Zero-point isotope shift between ⁸⁰Se¹H⁺ and ⁸⁰Se²H⁺

The ³Σ⁻ state of ⁸⁰Se¹H⁺, not rotating and with electron spin ignored, is modelled in cm⁻¹ on the whole line by

H = −43.361 d²/dx² + V, V = 31380y² − 1100y³ + 1100y⁴ − 600y⁵, y = 1 − e⁻ˣ < 1.

Here x = 1.6(r − 1.49) for a bond length r in Å, and the reduced mass 0.99527 u gives the kinetic coefficient K = 43.361. V was fitted to CCSD(T)/def2-TZVPP energies from 1.20 to 2.10 Å (rms error 7 cm⁻¹ about its unrounded minimum) and made to keep a single well outside that range; the rounded numbers define H.

For ⁸⁰Se²H⁺ (reduced mass 1.9646 u) V is the same and K = 21.967. With E(K) the lowest eigenvalue, bound Δ = E(43.361) − E(21.967), and the rms spread of r in ⁸⁰Se¹H⁺. All claims are about this model, not about experiment.

Bounds, including derived ones and any figure marked "at least", are rounded outwards (lower ones down, upper ones up). Percentages of Δ come from the printed bounds, and ⟨V⟩ is the printed upper bound less the kinetic energy.

Sturm's theorem gives V ≥ 30780y², a Morse curve, so at each K used below

E(K) ≥ √(30780K) − K/4.

This is 1144.4 for ⁸⁰Se¹H⁺ and 816.7 for ⁸⁰Se²H⁺. The state exp(−px − be⁻ˣ) has kinetic energy Kp/2. For ⁸⁰Se¹H⁺, p = 26.47 and b = 27 give 573.8828 and ⟨V⟩ ≈ 582.4832, so E ≤ 1156.3660, with energy variance 78.17. For ⁸⁰Se²H⁺, p = 37.37 and b = 37.9 give 410.4534 and ⟨V⟩ ≈ 414.6804, so E ≤ 825.1338, with energy variance 24.90. From V ≥ 30700y², the next levels are at least 3363 and 2414. Temple's inequality subtracts 78.17/2206.6 and 24.90/1588.9, leaving the lower bounds 1156.3304 and 825.1180.

Subtracting gives 319 ≤ Δ ≤ 340 with the Morse bound. But H is linear in K, so E(K) is concave, and the slope Δ/21.394 lies between those of chords reaching a distance h further out on either side, to fictitious masses. Errors in E are then multiplied by 21.394/h, while curvature costs more as h grows. With h = 10, the Morse formula gives E(53.361) ≥ 1268.2 and E(11.967) ≥ 603.9, so

(1268.2 − 1156.366)/10 ≤ Δ/21.394 ≤ (825.1338 − 603.9)/10, or 239 ≤ Δ ≤ 474.

The table repeats this with three grades of bound on E, each also calculated at the fictitious masses. The last multiplies the trial state by a sextic in y (6 ms per mass), which gives [1156.355263, 1156.355265] and [825.128782, 825.128783] for the two real ones.

Δ from | Morse | Temple | Temple, 7 functions
subtraction | [319, 340] | [331.196, 331.248] | [331.226480, 331.226483]
h = 10 | [239, 474] | [267, 461] | [267, 461]
h = 3 | [189, 470] | [277, 415] | [277, 415]
h = 0.9 | [−7, 600] | [280, 404] | [281, 404]
h = 0.2 | [−1002, 1298] | [278, 403] | [282, 401]
h = 0.04 | [−6133, 4886] | [263, 409] | [282, 400]

With the Morse bound, subtraction (6.3% of Δ) beats the best chords (71%, at h = 10). With Temple's, subtraction (0.016% of Δ) beats the best chords (37%, at h = 0.9). With 7 functions, subtraction (9.1×10⁻⁷% of Δ) beats the best chords (36%, at h = 0.04). The table's best ends give 331.226480 ≤ Δ ≤ 331.226483 cm⁻¹. The harmonic rule √31380·(√43.361 − √21.967) = 336.221 is too high by at least 4.9; less the Morse term 21.394/4 it is 330.873, too low by at least 0.35.

The slope dE/dK is ⟨−d²/dx²⟩. Chords to K = 43.361 ± 0.04, with 11 functions, put it between 13.2141 and 13.2204, so Heisenberg's inequality gives Var x ≥ 1/(4·13.2204). In the other direction, the sum rule Σₙ(Eₙ − E₀)|x₀ₙ|² = 43.361 gives Var x ≤ 43.361/(E₁ − E₀). From V ≥ 30700y², E₂ ≥ 5497, and Lehmann's method with 10 functions proves E₁ − E₀ ≥ 2245.79. Dividing by the scale 1.6 Å⁻¹, the rms spread of r in ⁸⁰Se¹H⁺ lies in [8.594, 8.685] pm. A grid solution has 8.640 pm, with 2.1% of the sum rule beyond n = 1 (both uncertified). The harmonic value 8.5207 pm is too low by at least 0.073 pm.

Gaps and ratios use the printed bounds unless stated. Intermediate decimals and uncertified values are each rounded from full precision.